Ground-space overlaps and the gap of a qutrit chain with a matrix-product ground state

On an infinite chain with the states |0⟩, |1⟩, |2⟩, Ω has amplitudes ⋯A(s₁)A(s₂)⋯, where
A(0) = [[3,−2], [1,2]]
A(1) = [[2,−1], [−1,−3]]
A(2) = [[1,1], [3,−2]]
In H = Σhᵢ, each h projects 2 adjacent sites on the kernel of their density matrix in Ω. Bound the bulk gap Δ.

All bounds are rounded outwards (lower ones down, upper ones up). Percentages come from the printed bounds.

The entries of A(s₁)A(s₂) give the 2-site states that occur in Ω:
(1,1): 7|00⟩ + 8|01⟩ − 3|02⟩ + 5|10⟩ + 5|11⟩ − |12⟩ + 4|20⟩ + |21⟩ + 4|22⟩
(1,2): −10|00⟩ + 3|01⟩ + 7|02⟩ − 6|10⟩ + |11⟩ + 4|12⟩ − 4|21⟩ − |22⟩
(2,1): 5|00⟩ + 7|02⟩ − 6|10⟩ + |11⟩ − 10|12⟩ + 7|20⟩ + 8|21⟩ − 3|22⟩
(2,2): 2|00⟩ − 7|01⟩ − 3|02⟩ − 4|10⟩ + 10|11⟩ + 5|12⟩ − 10|20⟩ + 3|21⟩ + 7|22⟩
They span 4 of 9 dimensions. Products of length 2 span all 2×2 matrices and 3 sites have exactly 4 zero-energy states. So on any longer stretch those differ only by their end indices, and Ω is the infinite chain's only one.

Lower bounds. Let εₘ be the least nonzero level of m consecutive terms with open ends. Terms more than 1 apart commute, so their products are ≥ 0, and ‖h‖ ≤ 1. Squaring the block and adding its translates, as Knabe did, then gives Δ ≥ (mεₘ − 1)/(m − 1). Gosset and Mozgunov's weights j(m + 1 − j) on the terms give (35/32)(ε₅ − 1/7) at m = 5. A semidefinite program also finds a γ for which H² − γH splits into positive m-term pieces and positive distant products, so Δ ≥ γ.
m | largest matrix | εₘ ≥ | Knabe | Gosset–Mozgunov | unknowns in the program | γ | seconds
2 | 27 | 0.1487 | none | none | 15 | fails (≈ −0.12) | <0.01
3 | 81 | 0.1785 | none | none | 276 | 0.261 | 0.07
4 | 243 | 0.2096 | none | 2/175 | 3003 | 0.2970 | 6
5 | 729 | 0.2181 | 0.0226 | 0.0822 | – | not run | 0.5

The transfer map E(X) = ΣA(s)XA(s)ᵀ is [[14,−7,−7,6], [4,−2,2,−3], [4,2,−2,−3], [11,−1,−1,17]] on X₁₁,X₁₂,X₂₁,X₂₂. From (x + 4)(x³ − 31x² + 222x − 1282) = 0 its top eigenvalue is λ = 23.97, with left eigenvector L = [[1,−0.3402], [−0.3402,1.154]] and right R = [[1,−0.03180], [−0.03180,1.587]]. The next in modulus is 7.31e^(±0.34πi), so the correlation length is 0.842.

Inner products of n-site ground states are entries of Eⁿ:
E²: [[206,−104,−104,228], [23,−17,−33,−27], [23,−33,−17,−27], [333,−94,−94,361]]
E³: [[4560,−1670,−1670,5736], [−175,−166,−102,−171], [−175,−102,−166,−171], [7881,−2692,−2692,8699]]
They fix δ = ‖G_XY G_YZ − G_XYZ‖, where G projects on the zero-energy states of adjacent stretches X, Y, Z. Following Fannes, Nachtergaele and Werner, cover the chain by blocks XY of m terms, s = |X| = |Z| sites apart. Each is at least εₘ(1 − G), and those projectors add up to an operator with gap at least 1 − 2δ. Averaging over the s placements gives Δ ≥ (s/m)εₘ(1 − 2δ):
2+1+2 sites: δ ≤ 0.607, no bound
2+2+2 sites: δ ≤ 0.16, Δ ≥ (2/3)·0.1785·0.68 ≥ 0.0809
3+2+3 sites: δ ≤ 0.155, Δ ≥ (3/4)·0.2096·0.69 ≥ 0.108
3+3+3 sites: δ ≤ 0.0316, Δ ≥ (3/5)·0.2181·0.9368 ≥ 0.122
Nachtergaele's martingale method instead sorts an excitation by the leftmost site Z at which it leaves the ground space. If YZ has n sites and m terms, X is infinite and δ√n < 1, then Δ ≥ εₘ(1 − δ√n)²/m:
∞+2+1 sites: δ ≤ 0.158, δ√3 ≤ 0.274, Δ ≥ 0.1487·0.726²/2 ≥ 0.0391
∞+3+1 sites: δ ≤ 0.0342, δ√4 ≤ 0.069, Δ ≥ 0.1785·0.931²/3 ≥ 0.0515
∞+4+1 sites: δ ≤ 0.0146, δ√5 ≤ 0.033, Δ ≥ 0.2096·0.967²/4 ≥ 0.0489
∞+5+1 sites: δ ≤ 0.00429, δ√6 ≤ 0.011, Δ ≥ 0.2181·0.989²/5 ≥ 0.0426

One site has density matrix [[0.38647,−0.06470,−0.16022], [−0.06470,0.30918,0.10068], [−0.16022,0.10068,0.30435]]. A single mode Σₓe^(ikx)(Oₓ − ⟨O⟩)Ω is orthogonal to Ω, so Δ is at most its energy f/S, where f and S are the Fourier sums over all x of ⟨O₀†HOₓ⟩ and of the connected Cₓ = ⟨O₀†Oₓ⟩. Cₓ and S come from unrounded values:
O | ⟨O⟩ | C₀, C₁, C₂ | f | k | S | Δ ≤
|0⟩⟨0| | 0.386 | 0.237, −0.000117, −0.00814 | 0.3275 − 0.07037 cos k | π/3 | 0.2502 | 1.17
|0⟩⟨1| | −0.0647 | 0.305, 0.0333, −0.00535 | 0.3275 + 0.02034 cos k | π/3 | 0.3592 | 0.941
|0⟩⟨2| | −0.160 | 0.279, 0.0586, −0.0206 | 0.2846 + 0.1066 cos k | π/3 | 0.3785 | 0.893
|1⟩⟨0| | −0.0647 | 0.382, 0.0333, −0.00535 | 0.3499 + 0.05237 cos k | π/3 | 0.4365 | 0.862
|1⟩⟨1| | 0.309 | 0.214, 0.0244, −0.00312 | 0.270 + 0.0480 cos k | π/3 | 0.248 | 1.19
|1⟩⟨2| | 0.101 | 0.294, −0.0593, 0.0200 | 0.27482 − 0.091892 cos k | π | 0.45440 | 0.808
|2⟩⟨0| | −0.160 | 0.361, 0.0586, −0.0206 | 0.497 + 0.118 cos k | π/3 | 0.461 | 1.21
|2⟩⟨1| | 0.101 | 0.299, −0.0593, 0.0200 | 0.377 − 0.0494 cos k | π | 0.459 | 0.929
|2⟩⟨2| | 0.304 | 0.212, −0.00973, 0.00321 | 0.3304 − 0.02646 cos k | 0 | 0.2026 | 1.51
Optimizing a plane wave of one tensor that replaces the A's on 1, 2, 3, 4, 5 sites (8, 24, 72, 216, 648 parameters, 2 s) gives Δ ≤ 0.318, 0.3041, 0.3025, 0.3022, 0.3022 at k = π/3, 17π/48, 17π/48, 17π/48, 17π/48.

So 0.2970 ≤ Δ ≤ 0.3022, a width of 1.7% of the upper bound. Overlapping blocks reach 40% of the upper bound, and the martingale method 17%.